Periodic minorants for the fluxonium potential 0.5φ² − 16 cos φ + 8 cos 2φ

A Josephson junction shunted by an inductor, at zero flux, has H = 4n² + V in units of its charging energy, with V = 0.5φ² − 16 cos φ + 8 cos 2φ. Here n = −i d/dφ, and φ runs over the whole line. Bound the two lowest levels, E₀ and E₁.

Bounds, including those on π² and E₁ − E₀, are rounded outwards (lower ones down, upper ones up). Gaps come from the printed numbers.

Replacing the cosines by −24 leaves an oscillator of frequency √8, so E₀ ≥ −22.59 and E₁ ≥ −19.76. To do better, take a whole number M, put z = cos(φ/M), and keep the first J of the positive terms in φ² = M²[2(1 − z) + (1/3)(1 − z)² + (4/45)(1 − z)³ + …], for |φ| ≤ πM. Neumann cuts at ±πM only lower the levels, so in each parity the lesser of the inner level and the least V outside is a lower bound. With M = 3, V > 20.1 outside, as π² > 9.8, and J = 1 gives V ≥ 256z⁶ − 384z⁴ − 64z³ + 144z² + 39z + 1 inside. The inner problem's lowest even and odd states ψ have the sign of a factor G, so μₜ = ∫zᵗGψ dφ are moments of a positive measure (Handy and Bessis). Write (H − E)Gh(z) = GR, with primes for d/dz. Then ∫GRψ dφ = 0 is their recursion.
For E₀, with G = 1 and μ₀ = 1:
  R = ((4/9)z² − 4/9)h″ + (4/9)zh′ + (256z⁶ − 384z⁴ − 64z³ + 144z² + 39z + 1 − E)h
  256μₜ₊₆ − 384μₜ₊₄ − 64μₜ₊₃ + 144μₜ₊₂ + 39μₜ₊₁ + [(1/9)(4t² + 9) − E]μₜ − (4/9)t(t − 1)μₜ₋₂ = 0
  μ₆ = (−1 + E − 39μ₁ − 144μ₂ + 64μ₃ + 384μ₄)/256
  μ₇ = (−13μ₁ + 9Eμ₁ − 351μ₂ − 1296μ₃ + 576μ₄ + 3456μ₅)/2304
  μ₈ = (−11 + 27E − 1053μ₁ − 3938μ₂ + 18Eμ₂ + 1026μ₃ + 7776μ₄ + 1152μ₅)/4608
At E = −8.2,
  h = −z⁶ + 2.8z⁵ − 1.9z⁴ − 1.63z³ + 3.071z² − 1.6535z + 0.3164
  h′ = −6z⁵ + 14z⁴ − 7.6z³ − 4.89z² + 6.142z − 1.6535
  h″ = −30z⁴ + 56z³ − 22.8z² − 9.78z + 6.142
  R = −256z¹² + 716.8z¹¹ − 102.4z¹⁰ − 1428.48z⁹ + 1192.576z⁸ + 688.424z⁷ − 1183.5456z⁶ + (83903/450)z⁵ + (7769759/22500)z⁴ − (8324527/45000)z³ + (2242907/90000)z² + (33263/45000)z + 10187/56250
R is positive for −1 < z < 1, with minimum 1.1×10⁻⁴ at z ≈ 0.943. As h > 0 too, the local energy E + R/h exceeds E, and E₀ > −8.2 (Barta).
For E₁, with G = sin(φ/6) and μ₀ = 1:
  R = ((4/9)z² − 4/9)h″ + ((8/9)z + 4/9)h′ + (256z⁶ − 384z⁴ − 64z³ + 144z² + 39z + 10/9 − E)h
  256μₜ₊₆ − 384μₜ₊₄ − 64μₜ₊₃ + 144μₜ₊₂ + 39μₜ₊₁ + [(2/9)(2t² + 2t + 5) − E]μₜ + (4/9)tμₜ₋₁ − (4/9)t(t − 1)μₜ₋₂ = 0
  μ₆ = (−10 + 9E − 351μ₁ − 1296μ₂ + 576μ₃ + 3456μ₄)/2304
  μ₇ = (−4 − 18μ₁ + 9Eμ₁ − 351μ₂ − 1296μ₃ + 576μ₄ + 3456μ₅)/2304
  μ₈ = (−14 + 27E − 1069μ₁ − 3956μ₂ + 18Eμ₂ + 1026μ₃ + 7776μ₄ + 1152μ₅)/4608
At E = −5,
  h = z⁴ + 30z³ − 40z + 19
  h′ = 4z³ + 90z² − 40
  h″ = 12z² + 180z
  R = 256z¹⁰ + 7680z⁹ − 384z⁸ − 21824z⁷ + 3088z⁶ + 19719z⁵ − 3551z⁴ − (59678/9)z³ + (3632/3)z² + 381z + 295/3
R is positive for −1 < z < 1, with minimum 0.23 at z ≈ 0.933. Also h > 0, so E₁ > −5.

The table has the best bounds found for other M and J too, each with an exactly checked h. Diagonalization guides the choice of M, E and the highest moment, and the times leave out the lower orders run first. The gap is from E₀'s lower bound to its best upper bound, which is given below, relative to E₁ − E₀ ≈ 5.15.

M | J | highest moment in either parity | E₀ ≥ | E₁ ≥ | gap | seconds
3 | 1 | 32 | −7.7468 | −2.608 | 0.0012 | 1
3 | 2 | 40 | −7.74079 | −2.59107 | 4.6×10⁻⁵ | 2
4 | 1 | 40 | −7.7441 | −2.6000 | 6.9×10⁻⁴ | 2
4 | 3 | 48 | −7.7405534 | −2.590267 | 5.4×10⁻⁷ | 5
5 | 4 | 56 | −7.74055075 | −2.59025701 | 2.7×10⁻⁸ | 8
6 | 8 | 64 | −7.7405532 | −2.59025704 | 5.0×10⁻⁷ | 12

For M = 4 and J = 3 the potential is (46080z⁸ − 92160z⁶ + 51840z⁴ − 32z³ − 5544z² − 1056z + 512)/45. Moments up to z⁸, z¹², z¹⁶, z²⁰, z²⁴, z³², z⁴⁰ and z⁴⁸ give E₀ ≥ −11.5, −9.5, −7.92, −7.831, −7.7500, −7.74092, −7.7405591 and −7.7405534.

From above, a Gaussian of variance v, and φ times it, have the energies
  1/v + 0.5v − 16 exp(−0.5v) + 8 exp(−2v)
  3/v + 1.5v − 16(1 − v) exp(−0.5v) + 8(1 − 4v) exp(−2v)

oscillator states of each parity | v | E₀ ≤ | E₁ ≤
1 | 0.7 | −7.52 | −1.59
4 | 0.3 | −7.73972 | −2.5876
12 | 0.4 | −7.74055061 | −2.59025656
45 | 0.6 | −7.74055061 | −2.59025661

So the best bounds put the transition energy E₁ − E₀ in [5.15029360, 5.15029414].